A lower bound worked in full for silirene (C₂H₄Si), (4e, 4o)

The model geometry is C2v, with these bond lengths in Å: C1–C2 1.34; each Si–C 1.82; C1–H1, C2–H2 1.09; Si–H3, Si–H4 1.49. Angles: H3–Si–C1 122°, H1–C1–Si 155°. Dihedrals: C2–Si–C1–H1 180°, H3–Si–C1–C2 about 104°. H is the Coulomb Hamiltonian of 4 electrons in the 4 natural orbitals of a ¹A₁ CASSCF/cc-pVDZ solution, with 13 inner orbitals (7 a₁, 2 b₁, 4 b₂) kept full.

Orbitals (C2v labels; main atomic weights):
1 (a₁): σ(Si–H); H3/H4 1s 50%, Si 3s 27%
2 (b₁): σ(Si–H); H3/H4 1s 63%, Si 3p 33%
3 (a₁): σ*(Si–H); H3/H4 1s 48%, Si 3s 36%
4 (b₁): σ*(Si–H); Si 3p 48%, H3/H4 1s 35%, non-valence 13%

With E_pq = Σ_σ a†_pσ a_qσ, and leaving out the constant energy of the nuclei and inner orbitals, H = Σ h_pq E_pq + ½ Σ (pq|rs)(E_pq E_rs − δ_qr E_ps). The integrals below, rounded to whole millihartrees (mEh), define this finite model, whose lower bounds say nothing about the continuum. Those not related to them by permutation symmetry are zero.
h₁₁ = −1718, h₂₂ = −1573, h₃₃ = −1068, h₄₄ = −781, h₁₃ = 18, h₂₄ = 45
(11|11) = 436, (22|22) = 425, (33|33) = 460, (44|44) = 436, (11|22) = 419, (11|33) = 433, (11|44) = 410, (22|33) = 426, (22|44) = 415, (33|44) = 433
(12|12) = 157, (13|13) = 80, (14|14) = 49, (23|23) = 90, (24|24) = 76, (34|34) = 152
(11|13) = 1, (11|24) = −21, (12|14) = −34, (12|23) = 90, (12|34) = −143, (13|22) = 36, (13|24) = −69, (13|33) = 26, (13|44) = 25, (14|23) = −59, (14|34) = 48, (22|24) = −41, (23|34) = −99, (24|33) = −51, (24|44) = −29

Enclose its lowest singlet energy E by a trial state and a certificate short enough to check.

Energy bounds are rounded outwards (lower ones down, upper ones up), and floors on eigenvalues and the certificate's constant are rounded down. Gaps come from the printed energies.

The determinant Φ with occupations |2200⟩ has E₀ = 2h₁₁ + 2h₂₂ + (11|11) + (22|22) + 4(11|22) − 2(12|12) = −4359. These orthogonal functions have its spin:
E₃₂²Φ/2, with coupling to Φ (23|23) = 90, lies −2h₂₂ + 2h₃₃ − (22|22) + (33|33) − 4(11|22) + 4(11|33) + 2(12|12) − 2(13|13) = 1255 above it
E₃₁E₄₂Φ, with squared norm 4 and coupling to Φ 4(13|24) − 2(14|23) = −158
E₃₁²Φ/2, with coupling to Φ (13|13) = 80
E₄₂²Φ/2, with coupling to Φ (24|24) = 76
E₄₁²Φ/2, with coupling to Φ (14|14) = 49
On Φ and these, H − E₀ has the lower triangle [0; 90, 1255; −158, 404, 6748; 80, 157, 10, 1486; 76, 152, 10, 0, 1775; 49, 0, 404, 152, 157, 2020]. The coefficients 1, −0.07, 0.03, −0.04, −0.03, −0.02 give E ≤ −4359 − 18.2686/1.0114 ≤ −4377.06. Full CI, which is numerically exact, gives E ≤ −4386.455, so the correlation energy E₀ − E is 27.455 mEh.

On 4 electrons, H is a sum over pairs of K = (h + h′)/3 + v, where h and h′ act on the pair's two electrons and v is their repulsion. A singlet has on average 3 singlet and 3 triplet pairs. Each costs at least K's lowest eigenvalue for its spin (the D condition). The normalized pair 11 has 2×(−1718)/3 + 436 = −709.3, and 12 has (−1718 − 1573)/3 + 419 ± 157. Here are K's blocks, as rounded lower triangles, each with a floor on its eigenvalues that was proved by exact elimination.
Singlet 11, 13, 22, 24, 33, 44: [−709.3; 9.9, −415.7; 157.0, 127.3, −623.7; −48.1, −202.0, −36.8, −293.7; 80.0, 45.3, 90.0, −140.0, −252.0; 49.0, 67.9, 76.0, −19.8, 152.0, −84.7] ≥ −846.5
Singlet 12, 14, 23, 34: [−521.0; −40.0, −374.0; 132.0, −212.0, −364.3; −128.0, 79.0, −135.0, −31.3] ≥ −633.5
Triplet 12, 14, 23, 34: [−835.0; 28.0, −472.0; 48.0, −74.0, −544.3; −10.0, −17.0, −63.0, −335.3] ≥ −847.1
Triplet 13, 24: [−575.7; −84.0, −445.7] ≥ −617.0
So E ≥ −3×846.5 − 3×847.1 = −5080.8, a gap of 2529% of the correlation energy.

Holes give the Q condition. The full shell has the Fock elements F₁₁ = −1718 + 436 + 2×419 − 157 + 2×433 − 80 + 2×410 − 49 = 956, F₂₂ = −1573 + 425 + 2×419 − 157 + 2×426 − 90 + 2×415 − 76 = 1049, F₃₃ = −1068 + 460 + 2×433 − 80 + 2×426 − 90 + 2×433 − 152 = 1654, F₄₄ = −781 + 436 + 2×410 − 49 + 2×415 − 76 + 2×433 − 152 = 1894, F₁₃ = 29 and F₂₄ = −36, and the energy tr(h + F) = 413. Its 4 holes have −F for h and the same repulsion, and form 3 singlet and 3 triplet pairs.
Singlet 11, 13, 22, 24, 33, 44: [−201.3; −12.3, −357.0; 157.0, 127.3, −274.3; −48.1, −202.0, −41.0, −490.0; 80.0, 23.1, 90.0, −140.0, −642.7; 49.0, 67.9, 76.0, −24.0, 152.0, −826.7] ≥ −928.7
Singlet 12, 14, 23, 34: [−92.3; −43.0, −491.0; 116.3, −212.0, −385.0; −128.0, 63.3, −138.0, −597.7] ≥ −688.0
Triplet 12, 14, 23, 34: [−406.3; 25.0, −589.0; 63.7, −74.0, −565.0; −10.0, −32.7, −60.0, −901.7] ≥ −918.5
Triplet 13, 24: [−517.0; −84.0, −642.0] ≥ −684.3
So E ≥ 413 − 3×928.7 − 3×918.5 = −5128.6, a gap of 2703%.

Subtracting squares first does better. Let γ_pq = ⟨E_pq⟩ and Γ_pq,rs = Σ_στ ⟨a†_pσ a†_qτ a_sτ a_rσ⟩ = Γ_qp,sr = Γ_rs,pq in a real state, so that ⟨H⟩ = Σ h_pq γ_pq + ½ Σ (pr|qs) Γ_pq,rs. ‖B‖² is ⟨B†B⟩ summed over any spin components, P†_pq = a†_p↑a†_q↓ + a†_q↑a†_p↓ (one term if p = q), and σ_pq = a†_p σ a_q with Pauli's matrices.
s₁ = ‖P†₁₂ + 0.67P†₂₃ − 0.33P†₁₄ − 0.09P†₃₄‖² = 3.1318 − 1.1089γ₁₁ − 1.4489γ₂₂ − 0.457γ₃₃ − 0.117γ₄₄ − 1.3994γ₁₃ + 0.7806γ₂₄ + Γ₁₂,₁₂ + Γ₁₂,₂₁ + 0.1089Γ₁₄,₁₄ + 0.1089Γ₁₄,₄₁ + 0.4489Γ₂₃,₂₃ + 0.4489Γ₂₃,₃₂ + 0.0081Γ₃₄,₃₄ + 0.0081Γ₃₄,₄₃ − 0.66Γ₁₂,₁₄ + 1.34Γ₁₂,₂₃ + 1.34Γ₁₂,₃₂ − 0.18Γ₁₂,₃₄ − 0.66Γ₁₂,₄₁ − 0.18Γ₁₂,₄₃ − 0.4422Γ₁₄,₂₃ − 0.4422Γ₁₄,₃₂ + 0.0594Γ₁₄,₃₄ + 0.0594Γ₁₄,₄₃ − 0.1206Γ₂₃,₃₄ − 0.1206Γ₂₃,₄₃
s₂ = ‖P†₂₂ + 0.73P†₁₁ + 0.12P†₃₃ + 0.07P†₄₄‖² = 1.5522 − 0.5329γ₁₁ − γ₂₂ − 0.0144γ₃₃ − 0.0049γ₄₄ + 0.26645Γ₁₁,₁₁ + 0.5Γ₂₂,₂₂ + 0.0072Γ₃₃,₃₃ + 0.00245Γ₄₄,₄₄ + 0.73Γ₁₁,₂₂ + 0.0876Γ₁₁,₃₃ + 0.0511Γ₁₁,₄₄ + 0.12Γ₂₂,₃₃ + 0.07Γ₂₂,₄₄ + 0.0084Γ₃₃,₄₄
s₃ = ‖P†₁₃ + 0.93P†₂₂ − 0.55P†₂₄ + 0.07P†₃₃‖² = 3.4748 − γ₁₁ − 1.1674γ₂₂ − 1.0049γ₃₃ − 0.3025γ₄₄ − 0.14γ₁₃ + 1.023γ₂₄ + Γ₁₃,₁₃ + Γ₁₃,₃₁ + 0.43245Γ₂₂,₂₂ + 0.3025Γ₂₄,₂₄ + 0.3025Γ₂₄,₄₂ + 0.00245Γ₃₃,₃₃ + 1.86Γ₁₃,₂₂ − 1.1Γ₁₃,₂₄ + 0.14Γ₁₃,₃₃ − 1.1Γ₁₃,₄₂ − 1.023Γ₂₂,₂₄ + 0.0651Γ₂₂,₃₃ − 0.077Γ₂₄,₃₃
s₄ = ‖P†₁₄ + 0.89P†₁₂ − 0.84P†₂₃ − 0.07P†₃₄‖² = 5.0052 − 1.7921γ₁₁ − 1.4977γ₂₂ − 0.7105γ₃₃ − 1.0049γ₄₄ + 1.6352γ₁₃ − 1.8976γ₂₄ + 0.7921Γ₁₂,₁₂ + 0.7921Γ₁₂,₂₁ + Γ₁₄,₁₄ + Γ₁₄,₄₁ + 0.7056Γ₂₃,₂₃ + 0.7056Γ₂₃,₃₂ + 0.0049Γ₃₄,₃₄ + 0.0049Γ₃₄,₄₃ + 1.78Γ₁₂,₁₄ − 1.4952Γ₁₂,₂₃ − 1.4952Γ₁₂,₃₂ − 0.1246Γ₁₂,₃₄ + 1.78Γ₁₂,₄₁ − 0.1246Γ₁₂,₄₃ − 1.68Γ₁₄,₂₃ − 1.68Γ₁₄,₃₂ − 0.14Γ₁₄,₃₄ − 0.14Γ₁₄,₄₃ + 0.1176Γ₂₃,₃₄ + 0.1176Γ₂₃,₄₃
s₅ = ‖P†₁₃ + 0.83P†₁₁ − 0.52P†₂₄ + 0.06P†₃₃‖² = 3.2333 − 1.6889γ₁₁ − 0.2704γ₂₂ − 1.0036γ₃₃ − 0.2704γ₄₄ − 1.78γ₁₃ + 0.34445Γ₁₁,₁₁ + Γ₁₃,₁₃ + Γ₁₃,₃₁ + 0.2704Γ₂₄,₂₄ + 0.2704Γ₂₄,₄₂ + 0.0018Γ₃₃,₃₃ + 1.66Γ₁₁,₁₃ − 0.8632Γ₁₁,₂₄ + 0.0498Γ₁₁,₃₃ − 1.04Γ₁₃,₂₄ + 0.12Γ₁₃,₃₃ − 1.04Γ₁₃,₄₂ − 0.0624Γ₂₄,₃₃
s₆ = ‖E₂₄ − 0.45E₁₃ − 0.1E₃₁ + 0.08E₄₂‖² = 0.01γ₁₁ + 0.0064γ₂₂ + 0.2025γ₃₃ + γ₄₄ + 0.2125Γ₁₃,₃₁ + 1.0064Γ₂₄,₄₂ + 0.09Γ₁₁,₃₃ − 0.272Γ₁₂,₃₄ − 0.916Γ₁₄,₃₂ + 0.16Γ₂₂,₄₄
s₇ = ‖σ₁₃ − 0.72σ₂₄ − 0.1σ₃₁ + 0.07σ₄₂‖² = 0.03γ₁₁ + 0.0147γ₂₂ + 3γ₃₃ + 1.5552γ₄₄ − 2.02Γ₁₃,₁₃ − 1.01Γ₁₃,₃₁ − 1.0466Γ₂₄,₂₄ − 0.5233Γ₂₄,₄₂ + 0.6Γ₁₁,₃₃ − 0.284Γ₁₂,₃₄ − 0.568Γ₁₂,₄₃ + 2.908Γ₁₄,₂₃ + 1.454Γ₁₄,₃₂ + 0.3024Γ₂₂,₄₄
s₈ = ‖σ₂₃ − 0.99σ₁₄ − 0.12σ₃₂ + 0.08σ₄₁‖² = 0.0192γ₁₁ + 0.0432γ₂₂ + 3γ₃₃ + 2.9403γ₄₄ − 1.973Γ₁₄,₁₄ − 0.9865Γ₁₄,₄₁ − 2.0288Γ₂₃,₂₃ − 1.0144Γ₂₃,₃₂ + 0.4752Γ₁₁,₄₄ − 0.7952Γ₁₂,₃₄ − 0.3976Γ₁₂,₄₃ + 3.9984Γ₁₃,₂₄ + 1.9992Γ₁₃,₄₂ + 0.72Γ₂₂,₃₃
s₉ = ‖E₂₃ − 0.75E₁₄ + 0.09E₃₂ − 0.04E₄₁‖² = 0.0016γ₁₁ + 0.0081γ₂₂ + γ₃₃ + 0.5625γ₄₄ + 0.5641Γ₁₄,₄₁ + 1.0081Γ₂₃,₃₂ + 0.06Γ₁₁,₄₄ − 0.215Γ₁₂,₄₃ − 1.5072Γ₁₃,₄₂ + 0.18Γ₂₂,₃₃
s₁₀ = ‖P†₁₄ + 0.9P†₂₃ − 0.27P†₁₂ + 0.02P†₃₄‖² = 3.7666 − 1.0729γ₁₁ − 0.8829γ₂₂ − 0.8104γ₃₃ − 1.0004γ₄₄ + 0.446γ₁₃ + 0.504γ₂₄ + 0.0729Γ₁₂,₁₂ + 0.0729Γ₁₂,₂₁ + Γ₁₄,₁₄ + Γ₁₄,₄₁ + 0.81Γ₂₃,₂₃ + 0.81Γ₂₃,₃₂ + 0.0004Γ₃₄,₃₄ + 0.0004Γ₃₄,₄₃ − 0.54Γ₁₂,₁₄ − 0.486Γ₁₂,₂₃ − 0.486Γ₁₂,₃₂ − 0.0108Γ₁₂,₃₄ − 0.54Γ₁₂,₄₁ − 0.0108Γ₁₂,₄₃ + 1.8Γ₁₄,₂₃ + 1.8Γ₁₄,₃₂ + 0.04Γ₁₄,₃₄ + 0.04Γ₁₄,₄₃ + 0.036Γ₂₃,₃₄ + 0.036Γ₂₃,₄₃

In ⟨H⟩ − 160.2s₁ − 212s₂ − 88s₃ − 28.5s₄ − 59s₅ − 137s₆ − 46.7s₇ − 31.7s₈ − 76s₉ − 6s₁₀, these coefficients change:
constant: −3.1318×160.2 − 1.5522×212 − 3.4748×88 − 5.0052×28.5 − 3.2333×59 − 3.7666×6 ≥ −1492.58
γ₁₁: −1718 + 1.1089×160.2 + 0.5329×212 + 88 + 1.7921×28.5 + 1.6889×59 − 0.01×137 − 0.03×46.7 − 0.0192×31.7 − 0.0016×76 + 1.0729×6 ≈ −1185.72
γ₂₂: −1573 + 1.4489×160.2 + 212 + 1.1674×88 + 1.4977×28.5 + 0.2704×59 − 0.0064×137 − 0.0147×46.7 − 0.0432×31.7 − 0.0081×76 + 0.8829×6 ≈ −965.77
γ₃₃: −1068 + 0.457×160.2 + 0.0144×212 + 1.0049×88 + 0.7105×28.5 + 1.0036×59 − 0.2025×137 − 3×46.7 − 3×31.7 − 76 + 0.8104×6 ≈ −1157.92
γ₄₄: −781 + 0.117×160.2 + 0.0049×212 + 0.3025×88 + 1.0049×28.5 + 0.2704×59 − 137 − 1.5552×46.7 − 2.9403×31.7 − 0.5625×76 + 1.0004×6 ≈ −1029.59
γ₁₃: 36 + 1.3994×160.2 + 0.14×88 − 1.6352×28.5 + 1.78×59 − 0.446×6 ≈ 328.24
γ₂₄: 90 − 0.7806×160.2 − 1.023×88 + 1.8976×28.5 − 0.504×6 ≈ −74.02
Γ₁₁,₁₁: 218 − 0.26645×212 − 0.34445×59 ≈ 141.19
Γ₁₂,₁₂: 419 − 160.2 − 0.7921×28.5 − 0.0729×6 ≈ 235.79
Γ₁₂,₂₁: 157 − 160.2 − 0.7921×28.5 − 0.0729×6 ≈ −26.21
Γ₁₃,₁₃: 433 − 88 − 59 + 2.02×46.7 ≈ 380.33
Γ₁₃,₃₁: 80 − 88 − 59 − 0.2125×137 + 1.01×46.7 ≈ −48.95
Γ₁₄,₁₄: 410 − 0.1089×160.2 − 28.5 + 1.973×31.7 − 6 ≈ 420.6
Γ₁₄,₄₁: 49 − 0.1089×160.2 − 28.5 + 0.9865×31.7 − 0.5641×76 − 6 ≈ −14.55
Γ₂₂,₂₂: 212.5 − 0.5×212 − 0.43245×88 ≈ 68.44
Γ₂₃,₂₃: 426 − 0.4489×160.2 − 0.7056×28.5 + 2.0288×31.7 − 0.81×6 ≈ 393.43
Γ₂₃,₃₂: 90 − 0.4489×160.2 − 0.7056×28.5 + 1.0144×31.7 − 1.0081×76 − 0.81×6 ≈ −51.34
Γ₂₄,₂₄: 415 − 0.3025×88 − 0.2704×59 + 1.0466×46.7 ≈ 421.3
Γ₂₄,₄₂: 76 − 0.3025×88 − 0.2704×59 − 1.0064×137 + 0.5233×46.7 ≈ −80.01
Γ₃₃,₃₃: 230 − 0.0072×212 − 0.00245×88 − 0.0018×59 ≈ 228.15
Γ₃₄,₃₄: 433 − 0.0081×160.2 − 0.0049×28.5 − 0.0004×6 ≈ 431.56
Γ₃₄,₄₃: 152 − 0.0081×160.2 − 0.0049×28.5 − 0.0004×6 ≈ 150.56
Γ₄₄,₄₄: 218 − 0.00245×212 ≈ 217.48
Γ₁₁,₁₃: 2 − 1.66×59 = −95.94
Γ₁₁,₂₂: 157 − 0.73×212 = 2.24
Γ₁₁,₂₄: −68 + 0.8632×59 ≈ −17.07
Γ₁₁,₃₃: 80 − 0.0876×212 − 0.0498×59 − 0.09×137 − 0.6×46.7 ≈ 18.14
Γ₁₁,₄₄: 49 − 0.0511×212 − 0.4752×31.7 − 0.06×76 ≈ 18.54
Γ₁₂,₁₄: −42 + 0.66×160.2 − 1.78×28.5 + 0.54×6 ≈ 16.24
Γ₁₂,₂₃: 180 − 1.34×160.2 + 1.4952×28.5 + 0.486×6 ≈ 10.86
Γ₁₂,₃₂: 72 − 1.34×160.2 + 1.4952×28.5 + 0.486×6 ≈ −97.14
Γ₁₂,₃₄: −138 + 0.18×160.2 + 0.1246×28.5 + 0.272×137 + 0.284×46.7 + 0.7952×31.7 + 0.0108×6 ≈ −29.81
Γ₁₂,₄₁: −68 + 0.66×160.2 − 1.78×28.5 + 0.54×6 ≈ −9.76
Γ₁₂,₄₃: −118 + 0.18×160.2 + 0.1246×28.5 + 0.568×46.7 + 0.3976×31.7 + 0.215×76 + 0.0108×6 ≈ −30.08
Γ₁₃,₂₂: 180 − 1.86×88 = 16.32
Γ₁₃,₂₄: −286 + 1.1×88 + 1.04×59 − 3.9984×31.7 ≈ −254.59
Γ₁₃,₃₃: 52 − 0.14×88 − 0.12×59 = 32.6
Γ₁₃,₄₂: −118 + 1.1×88 + 1.04×59 − 1.9992×31.7 + 1.5072×76 ≈ 91.33
Γ₁₄,₂₃: −286 + 0.4422×160.2 + 1.68×28.5 − 2.908×46.7 − 1.8×6 ≈ −313.88
Γ₁₄,₃₂: −138 + 0.4422×160.2 + 1.68×28.5 + 0.916×137 − 1.454×46.7 − 1.8×6 ≈ 27.51
Γ₁₄,₃₄: 50 − 0.0594×160.2 + 0.14×28.5 − 0.04×6 ≈ 44.23
Γ₁₄,₄₃: 96 − 0.0594×160.2 + 0.14×28.5 − 0.04×6 ≈ 90.23
Γ₂₂,₂₄: −82 + 1.023×88 ≈ 8.02
Γ₂₂,₃₃: 90 − 0.12×212 − 0.0651×88 − 0.72×31.7 − 0.18×76 ≈ 22.33
Γ₂₂,₄₄: 76 − 0.07×212 − 0.16×137 − 0.3024×46.7 ≈ 25.12
Γ₂₃,₃₄: −198 + 0.1206×160.2 − 0.1176×28.5 − 0.036×6 ≈ −182.25
Γ₂₃,₄₃: −102 + 0.1206×160.2 − 0.1176×28.5 − 0.036×6 ≈ −86.25
Γ₂₄,₃₃: −198 + 0.077×88 + 0.0624×59 ≈ −187.54
Γ₃₃,₄₄: 152 − 0.0084×212 ≈ 150.22
Sharing each, unrounded, among its equal moments gives new integrals, and a new K.
Singlet 11, 13, 22, 24, 33, 44: [−508.10; 9.53, −449.83; 2.24, 11.54, −506.96; −12.07, −81.63, −11.77, −323.83; 18.14, 100.42, 22.33, −132.61, −315.65; 18.54, 67.88, 25.12, −58.46, 150.22, −251.43] ≥ −510.13
Singlet 12, 14, 23, 34: [−507.59; −9.09, −332.38; 11.57, −143.19, −365.81; −29.95, 121.94, −146.58, −147.05] ≥ −510.07
Triplet 12, 14, 23, 34: [−455.16; 0.66, −303.29; −0.71, −170.70, −263.12; 0.13, 31.71, −35.66, −448.17] ≥ −455.18
Triplet 13, 24: [−351.94; −172.96, −163.80] ≥ −454.76
So E ≥ −1492.58 − 3×510.13 − 3×455.18 = −4388.51, a gap of 7.5%, and with the short trial state −4388.51 ≤ E ≤ −4377.06.

What each square buys, with the weights optimized afresh each time:
square | E ≥ with those up to it | E ≥ with all but it
s₁ | −4734 | −4727
s₂ | −4529.8 | −4692
s₃ | −4490.0 | −4459.7
s₄ | −4432.0 | −4426.0
s₅ | −4405.8 | −4418.8
s₆ | −4401.7 | −4395.1
s₇ | −4398.3 | −4399.9
s₈ | −4390.0 | −4395.6
s₉ | −4388.4 | −4389.8
s₁₀ | −4388.2 | −4388.4

A semidefinite program over all squares of aa, a†a† and a†a (DQG) certifies −4386.551 (a gap of 0.35%, in 0.02 s). Adding T1 and T2′, the sums of two squares of cubic operators whose three-electron terms cancel, gives −4386.456 (exact but for rounding).